Which of P, Q, G, T1 and T2 are needed: 8 electrons in 7 orbitals of the molecule C=C=CN

The molecule C₃H₅N (SMILES C=C=CN, with its heavy atoms numbered from the left). Bond lengths in Å: C1–C2, C2–C3 1.30; N–H9 1.01. We keep 8 electrons in 7 localized RHF/cc-pVDZ orbitals, and freeze the other 22. Filled in the mean field: 1 = σ(C1–C2), 2 = σ(N–H9), 3 = sp(N), 4 = π(C2–C3). Empty: 5 = π*(C2–C3), 6 = σ*(N–H9), 7 = σ*(C1–C2).

H = Σ h_pq E_pq + ½ Σ (pq|rs)(E_pq E_rs − δ_qr E_ps), where E_pq = a_p†a_q + b_p†b_q, and a and b annihilate up and down electrons. Our bounds are for this finite model, defined by these rounded integrals, with h_pq = h_qp, (pq|rs) = (qp|rs) = (rs|pq) and all others zero. Repulsion integrals under 4 were replaced by their mean field. All energies are in millihartree.
h11 = −3143, h22 = −3439, h33 = −3030, h44 = −2595, h55 = −2342, h66 = −2365, h77 = −1706, h12 = 1, h13 = 1, h14 = −2, h16 = −6, h17 = 211, h23 = −117, h24 = 3, h25 = 15, h26 = −333, h34 = −68, h35 = −83, h36 = −38, h45 = −71, h56 = −12, h57 = −5, h67 = 2
(11|11) = 766, (11|22) = 178, (11|33) = 179, (11|44) = 384, (11|55) = 404, (11|66) = 175, (11|77) = 703, (22|22) = 772, (22|33) = 529, (22|44) = 240, (22|55) = 267, (22|66) = 679, (22|77) = 176, (33|33) = 676, (33|44) = 258, (33|55) = 296, (33|66) = 498, (33|77) = 176, (44|44) = 468, (44|55) = 468, (44|66) = 230, (44|77) = 379, (55|55) = 499, (55|66) = 254, (55|77) = 401, (66|66) = 663, (66|77) = 172, (77|77) = 702
(14|14) = 23, (15|15) = 27, (17|17) = 144, (23|23) = 39, (25|25) = 4, (26|26) = 166, (34|34) = 7, (35|35) = 30, (36|36) = 27, (45|45) = 130, (47|47) = 14, (57|57) = 25
(11|16) = 6, (11|17) = −12, (11|34) = −27, (11|35) = −41, (11|45) = 129, (22|17) = −17, (22|23) = 14, (22|25) = −12, (22|26) = 53, (22|34) = 11, (22|35) = 66, (22|36) = 25, (22|45) = −35, (33|17) = −19, (33|23) = 34, (33|26) = 133, (33|34) = 14, (33|35) = 90, (33|36) = 7, (33|45) = −50, (44|17) = −71, (44|23) = −6, (44|25) = 4, (44|26) = 20, (44|35) = −39, (44|36) = −4, (44|45) = 6, (55|17) = −77, (55|23) = −5, (55|25) = 4, (55|26) = 33, (55|35) = −35, (55|36) = −5, (55|45) = −5, (66|17) = −16, (66|23) = 8, (66|25) = −10, (66|26) = 15, (66|34) = 10, (66|35) = 61, (66|36) = 20, (66|45) = −31, (77|16) = 5, (77|34) = −26, (77|35) = −40, (77|45) = 124
(13|14) = −5, (13|15) = −5, (13|57) = 5, (14|15) = 23, (14|47) = −15, (14|57) = −22, (15|37) = 4, (15|47) = −18, (15|57) = −24, (17|34) = 6, (17|35) = 10, (17|45) = −36, (23|25) = 10, (23|26) = 11, (23|35) = 10, (23|36) = 25, (23|56) = 7, (25|36) = 6, (26|35) = 27, (26|36) = −6, (26|45) = −15, (26|56) = −5, (34|45) = −26, (35|36) = 4, (35|45) = −8, (36|45) = 4, (36|56) = 6, (37|57) = −4, (47|57) = 17

We want the energy E of the lowest singlet to within 0.4. In which order should the standard conditions be added, and which make others redundant? The variational 2-RDM (two-electron reduced density matrix) lower bound, or bootstrap, is a semidefinite program. Its unknowns are the one- and two-body moments (expectation values), and it minimizes ⟨H⟩ under conditions that the true state meets. The moments that it finds, the minimizer, need not be those of any state. They can be taken real, and averaged over spin rotations. They obey the sum rules ⟨N⟩ = 8, ⟨E_pq N⟩ = 8⟨E_pq⟩ and ⟨S²⟩ = 0, with ⟨b_p†a_q S₊⟩ = 0 since S₊ = Σ a_p†b_p annihilates a singlet. The usual conditions are ⟨O†O⟩ ≥ 0 for every O that removes two electrons (the P condition), adds two (Q) or moves one (G), and each splits into a singlet and a triplet block by the spin of O. We start with P alone. We leave aside doublet T2, which is by far the largest block. At each step we try several further conditions, and keep the cheapest that meets the target, or else the cheapest that gains at least half as much as the best.

For orbital 1, say, α1 = a1†a1, β1 = b1†b1, α1′ = 1 − α1, n1 = E11, m1 = 2 − n1, S1 is its spin, and z1, s1 and d1 project on zero, single and double occupation. A configuration lists the number of electrons in each orbital. The upper bound comes from a trial state, here the lowest singlet eigenvector, at −14846.121. Its main configurations, with their weights rounded down, are 2222000 96.1%, 2220200 2.3%, 2022020 0.72%, 0222002 0.25%, 1221101 0.10%, 2211200 0.09%. Numbers are computed in floating point unless they are called proved. Proved bounds are rounded outwards. Unproved energies and gains can be off by 1 in their last digit, as we round them so that they add up. Working uses the printed numbers, an expectation value given without working uses the unrounded moments, and a 0 may be a small number rounded.

Step 1. P alone gives −21875.555, which leaves a gap of 7029.434. We show a few of the moments, rounded, in units of 10⁻³. We mostly pick ones that differ a lot from the trial state's, or that a test below depends on.
moment | meaning | trial state | minimizer
m1 | holes in σ(C1–C2) | 7 | −1983
z1 | σ(C1–C2) empty | 3 | −2983
z2 | σ(N–H9) empty | 7 | −2468
m1m2 | holes in σ(C1–C2) times holes in σ(N–H9) | 0 | 13273
S1·S2 | spin correlation of σ(C1–C2) and σ(N–H9) | 0 | −2590
E32 | an electron from σ(N–H9) to sp(N) | 2 | 902
E62 | an electron from σ(N–H9) to σ*(N–H9) | −9 | 1010
Against the trial state, the minimizer changes the terms of H that move no electrons by −6154.46. Among the others, it saves most on moving an electron from σ(N–H9) to σ*(N–H9) (−672.19), then an electron from σ(N–H9) to sp(N) (−210.84).

To find the numbered tests, we scan thousands of simple inequalities at the minimizer, and pick a few that it breaks, favouring short ones with a large estimated gain.

(1) An odd number of electrons in σ(N–H9) and π(C2–C3) leaves a net spin. With Y = 2 m1 − m2 + m4 + 1 and T = S2 − S4, Y + 2Tz is odd, so its square is at least 1, and averaging over rotations gives 3Y² + 4T² ≥ 3.
⟨Y²⟩ = ⟨1 + 8 m1 − m2 + 3 m4 + 8 z1 + 2 z2 + 2 z4 − 4 m1m2 + 4 m1m4 − 2 m2m4⟩ = 1000 + 8(−1983) − (−1468) + 3(1999) + 8(−2983) + 2(−2468) + 2(999) − 4(13273) + 4(−3961) − 2(−2938) = −97261
⟨T²⟩ = ⟨¾ s2 + ¾ s4 − 2 S2·S4⟩ = ¾(3468) + ¾(1) − 2(0) ≈ 2602
⟨3Y² + 4T² − 3⟩ = 3(−97261) + 4(2602) − 3000 = −284375, which is impossible. The trial state gives 842.

(2) This tests a diagonal element of Q on σ(C1–C2), with u = a1†b1†.
⟨u†u⟩ = ⟨α1′β1′⟩ = ⟨z1⟩ = −2983, which is impossible. The trial state gives 2.7.

Erdahl's T1 condition is ⟨O†O + OO†⟩ ≥ 0 for any sum O of products of three annihilators. The three-body terms cancel. T2 is like T1, but for products of a creator followed by two annihilators. Doublet or quartet limits O to that spin.
A condition's cost is its number of Lagrange multipliers: one for an equation or inequality, and r(r + 1)/2 for each spin block with r rows, which makes 3724 for P, Q and G. Its least eigenvalue is that of its matrix at the current minimizer, in the moments' units, with a row for each distinct product of operators. Its gain is the rise in the bound when we add it and solve again.
condition | cost | least eigenvalue | gain
singlet Q | 406 | −3000 | 5457.059
triplet Q | 231 | −1000 | 4475.207
singlet G | 1225 | −12000 | 7004.157
triplet G | 1225 | −6000 | 6281.648
doublet T1 | 6328 | −3000 | 6750.108
quartet T1 | 630 | −1000 | 4474.729
quartet T2 | 10878 | −6000 | 6995.711
We keep triplet Q, and the gap falls to 2554.227.

Step 2.
moment | meaning | trial state | minimizer
z1 | σ(C1–C2) empty | 3 | −999
m1m3 | holes in σ(C1–C2) times holes in sp(N) | 0 | 2880
S1·S3 | spin correlation of σ(C1–C2) and sp(N) | 0 | −2160
S2·S4 | spin correlation of σ(N–H9) and π(C2–C3) | 0 | −1963
E54 | an electron from π(C2–C3) to π*(C2–C3) | −8 | 608

(3) This tests a diagonal element of T1 on σ(C1–C2) and σ*(C1–C2), with u = a1b1a7, writing (u,v) for ⟨u†v + vu†⟩.
(u,u) = ⟨α1β1α7 + α1′β1′α7′⟩ = ⟨½ n7 + z1 − ½ m1n7⟩ = ½(1) + (−999) − ½(2) = −999.5, which is impossible. The trial state gives 0.1.

(4) This tests a diagonal element of T2 on σ(C1–C2), σ(N–H9) and sp(N), with u = b1†a2a3.
(u,u) = ⟨β1′α2α3 + β1α2′α3′⟩ = ⟨½ m1 − ¼ m1m2 − ¼ m1m3 + ¼ m2m3 + ⅓ S1·S2 + ⅓ S1·S3 + ⅓ S2·S3⟩ = ½(1) − ¼(59) − ¼(2880) + ¼(−945) + ⅓(−44) + ⅓(−2160) + ⅓(710) = −1468.5, which is impossible. The trial state gives 3.4.

condition | cost | least eigenvalue | gain
singlet Q | 406 | −1000 | 2510.337
singlet G | 1225 | −2996 | 2537.133
triplet G | 1225 | −1996 | 2267.318
doublet T1 | 6328 | −1000 | 2538.628
quartet T1 | 630 | −0.76 | 0.280
quartet T2 | 10878 | −1997 | 2538.465
The last addition has cut the gain of quartet T1 from 4474.729 to 0.280. We keep singlet Q, and the gap falls to 43.890.

Step 3.
moment | meaning | trial state | minimizer
d6 | σ*(N–H9) doubly occupied | 8 | 25
m2n5 | holes in σ(N–H9) times electrons in π*(C2–C3) | 2 | 64
n5n6 | electrons in π*(C2–C3) times electrons in σ*(N–H9) | 2 | 89
E62² | a pair from σ(N–H9) to σ*(N–H9) | −172 | −310
E62E54 | electrons from σ(N–H9) to σ*(N–H9) and from π(C2–C3) to π*(C2–C3) | 29 | 429
With K = n5 + n6 + n7 electrons excited, ⟨K(K − 1)⟩/⟨K⟩ would be 1 for double excitations alone. It is 1.03 in the trial state and 3.21 in the minimizer, whose excitations come in larger bunches.

(5) This tests the amplitude for moving a pair from π(C2–C3) to π*(C2–C3) with the G operators u = b4†b5, v = a2†a6 and w = a5†a4.
⟨u†u⟩ = ⟨β4′β5⟩ = ⟨¼ m4n5 − ⅓ S4·S5⟩ = ¼(99) − ⅓(0) = 24.75
⟨v†v⟩ = ⟨α2′α6⟩ = ⟨¼ m2n6 − ⅓ S2·S6⟩ = ¼(66) − ⅓(0) = 16.5
⟨w†w⟩ = ⟨α4α5′⟩ = ⟨1 − ½ m4 − ½ n5 + ¼ m4n5 − ⅓ S4·S5⟩ = 1000 − ½(50) − ½(79) + ¼(99) − ⅓(0) ≈ 960
⟨u†v⟩ = ⟨a6†b4†b5a2⟩ = ⟨⅙ E42E65 + ⅓ E62E45⟩ = ⅙(9) + ⅓(−6) = −0.5
⟨u†w⟩ = ⟨a5†b5†b4a4⟩ = ⟨½ E54²⟩ = ½(−352) = −176
⟨v†w⟩ = ⟨−a5†a6†a4a2⟩ = ⟨−⅙ E52E64 + ⅙ E62E54⟩ = −⅙(−290) + ⅙(429) ≈ 120
For O = 4u − 3v + w, ⟨O†O⟩ = 16(24.75) + 9(16.5) + 960 − 24(−0.5) + 8(−176) − 6(120) = −611.5, which is impossible. The trial state gives 225.

(6) The spin of σ*(N–H9) can't pair fully with sp(N) and π*(C2–C3) at once. They have spin j ≤ 1, and its product with a spin ½ is at least −(j + 1)/2. So S6·(S3 + S5) ≥ −s6.
⟨s6 + S3·S6 + S5·S6⟩ = −16 + (−1) + (−2) = −19, which is impossible. The trial state gives 1.

condition | cost | least eigenvalue | gain
singlet G | 1225 | −157 | 37.964
triplet G | 1225 | −20 | 6.773
doublet T1 | 6328 | −52 | 39.629
quartet T1 | 630 | −20 | 5.573
quartet T2 | 10878 | −60 | 40.003
The last addition has raised the gain of quartet T1 from 0.280 to 5.573. We keep singlet G, and the gap falls to 5.926.

Step 4. The unit is now 10⁻⁵.
moment | meaning | trial state | minimizer
z1 | σ(C1–C2) empty | 274 | 476
m1n6 | holes in σ(C1–C2) times electrons in σ*(N–H9) | 11 | 1089
m3n6 | holes in sp(N) times electrons in σ*(N–H9) | 225 | 1230
m4n7 | holes in π(C2–C3) times electrons in σ*(C1–C2) | 143 | 1375
E71² | a pair from σ(C1–C2) to σ*(C1–C2) | −10243 | −13387
Against the trial state, the minimizer changes the terms of H that move no electrons by +7.35. Among the others, it saves most on moving a pair from σ(C1–C2) to σ*(C1–C2) (−4.53), then two electrons from σ(C1–C2) and π(C2–C3) to π*(C2–C3) and σ*(C1–C2) (−2.52).
⟨K(K − 1)⟩/⟨K⟩ is 1.90, against 1.03 in the trial state.

(7) The spin of σ(C1–C2) can't pair fully with π(C2–C3) and σ*(C1–C2) at once. They have spin j ≤ 1. So S1·(S4 + S7) ≥ −s1.
⟨s1 + S1·S4 + S1·S7⟩ = −126 + (−210) + (−134) = −470, which is impossible. The trial state gives 16.7.

(8) This tests the spins and occupations of σ(N–H9), sp(N) and σ*(N–H9) with the T1 operators u = a2a3b6 and v = b2a3a6.
(u,u) = ⟨α2α3β6 + α2′α3′β6′⟩ = ⟨½ n6 + ¼ m2m3 − ¼ m2n6 − ¼ m3n6 + ⅓ S2·S3 − ⅓ S2·S6 − ⅓ S3·S6⟩ = ½(1513) + ¼(228) − ¼(2620) − ¼(1230) + ⅓(−148) − ⅓(−261) − ⅓(35) = −123, which is already impossible
(v,v) = ⟨β2α3α6 + β2′α3′α6′⟩ = ⟨½ n6 + ¼ m2m3 − ¼ m2n6 − ¼ m3n6 − ⅓ S2·S3 − ⅓ S2·S6 + ⅓ S3·S6⟩ = ½(1513) + ¼(228) − ¼(2620) − ¼(1230) − ⅓(−148) − ⅓(−261) + ⅓(35) = −1, which is already impossible
(u,v) = ⟨−a2†b6†b2a6⟩ = ⟨⅔ S2·S6⟩ = ⅔(−261) = −174
For O = 3u + 2v, (O,O) = 9(−123) + 4(−1) + 12(−174) = −3199, which is impossible. The trial state gives 70.

condition | cost | least eigenvalue | gain
triplet G | 1225 | −851 | 3.888
doublet T1 | 6328 | −709 | 5.013
quartet T1 | 630 | −277 | 2.045
quartet T2 | 10878 | −908 | 5.453
We keep triplet G, and the gap falls to 2.038.

Step 5. The unit is now 10⁻⁴.
moment | meaning | trial state | minimizer
z1 | σ(C1–C2) empty | 27 | 35
m1n6 | holes in σ(C1–C2) times electrons in σ*(N–H9) | 1 | 135
m3n6 | holes in sp(N) times electrons in σ*(N–H9) | 23 | 44
n6n7 | electrons in σ*(N–H9) times electrons in σ*(C1–C2) | 1 | 127
E71² | a pair from σ(C1–C2) to σ*(C1–C2) | −1024 | −1115
⟨K(K − 1)⟩/⟨K⟩ is 1.58, against 1.03 in the trial state.

(9) This tests the amplitude for moving two electrons from σ(C1–C2) and π*(C2–C3) to π(C2–C3) and σ*(C1–C2) with the T2 operators u = b1†a1b5, v = b4†a1b7 and w = b1†a4b7.
(u,u) = ⟨α1β1′β5 + α1′β1β5′⟩ = ⟨½ m1 − z1 − ⅔ S1·S5⟩ = 0
(v,v) = ⟨α1β4′β7 + α1′β4β7′⟩ = ⟨½ m1 − ¼ m1m4 − ¼ m1n7 + ¼ m4n7 + ⅓ S1·S4 − ⅓ S1·S7 − ⅓ S4·S7⟩ = 0
(w,w) = ⟨β1′α4β7 + β1α4′β7′⟩ = ⟨½ m4 − ¼ m1m4 + ¼ m1n7 − ¼ m4n7 + ⅓ S1·S4 − ⅓ S1·S7 − ⅓ S4·S7⟩ = 273
(u,v) = ⟨−b1†b7†b5b4⟩ = ⟨−⅙ E14E75 + ⅙ E74E15⟩ = 0
(u,w) = ⟨a4†b7†b5a1⟩ = ⟨⅓ E41E75 + ⅙ E71E45⟩ = 37
(v,w) = ⟨−a4†b4†b1a1⟩ = ⟨−½ E41²⟩ = −27
For O = 6u − 4v − w, (O,O) = 36(0) + 16(0) + 273 − 48(0) − 12(37) + 8(−27) = −387, which is impossible. The trial state gives 63.

(10) This tests a diagonal element of T1 on σ(N–H9), sp(N) and σ*(N–H9), with u = a2a3a6.
(u,u) = ⟨α2α3α6 + α2′α3′α6′⟩ = ⟨½ n6 + ¼ m2m3 − ¼ m2n6 − ¼ m3n6 + ⅓ S2·S3 + ⅓ S2·S6 + ⅓ S3·S6⟩ = ½(176) + ¼(16) − ¼(320) − ¼(44) + ⅓(−5) + ⅓(−8) + ⅓(4) = −2, which is impossible. The trial state gives 0.1.

condition | cost | least eigenvalue | gain
doublet T1 | 6328 | −31 | 1.636
quartet T1 | 630 | −3.5 | 0.166
quartet T2 | 10878 | −27 | 1.632
We keep doublet T1, and the gap falls to 0.402.

We stop here, at our limit of five steps.

The bound falls short of the target.

T2′ extends T2 by letting each of its two squares add its own single annihilators, on any of the same orbitals, to O.
We are left with singlet P, triplet P, triplet Q, singlet Q, singlet G, triplet G and doublet T1, which cost 10052 and leave 0.402. For comparison, P, Q and G leave 2.038, and all nine blocks leave 0.154. Adding all of T2′ to those, at a cost of 74781, would leave 0.009.

For the conditions that we kept, the Lagrange multipliers write H as a constant plus terms with nonnegative expectation values (a sum-of-squares certificate, too long to print). Rounding them and the trial state, checking in exact arithmetic and rounding the result outwards proves −14846.523 ≤ E ≤ −14846.121.
Evaluating the certificate in the trial state shows where the remaining gap is, rounded so as to add up: 0.009 in singlet P, 0.039 in triplet Q, 0.036 in singlet Q, 0.121 in singlet G, 0.049 in triplet G and 0.148 in doublet T1. The other condition has under 0.001.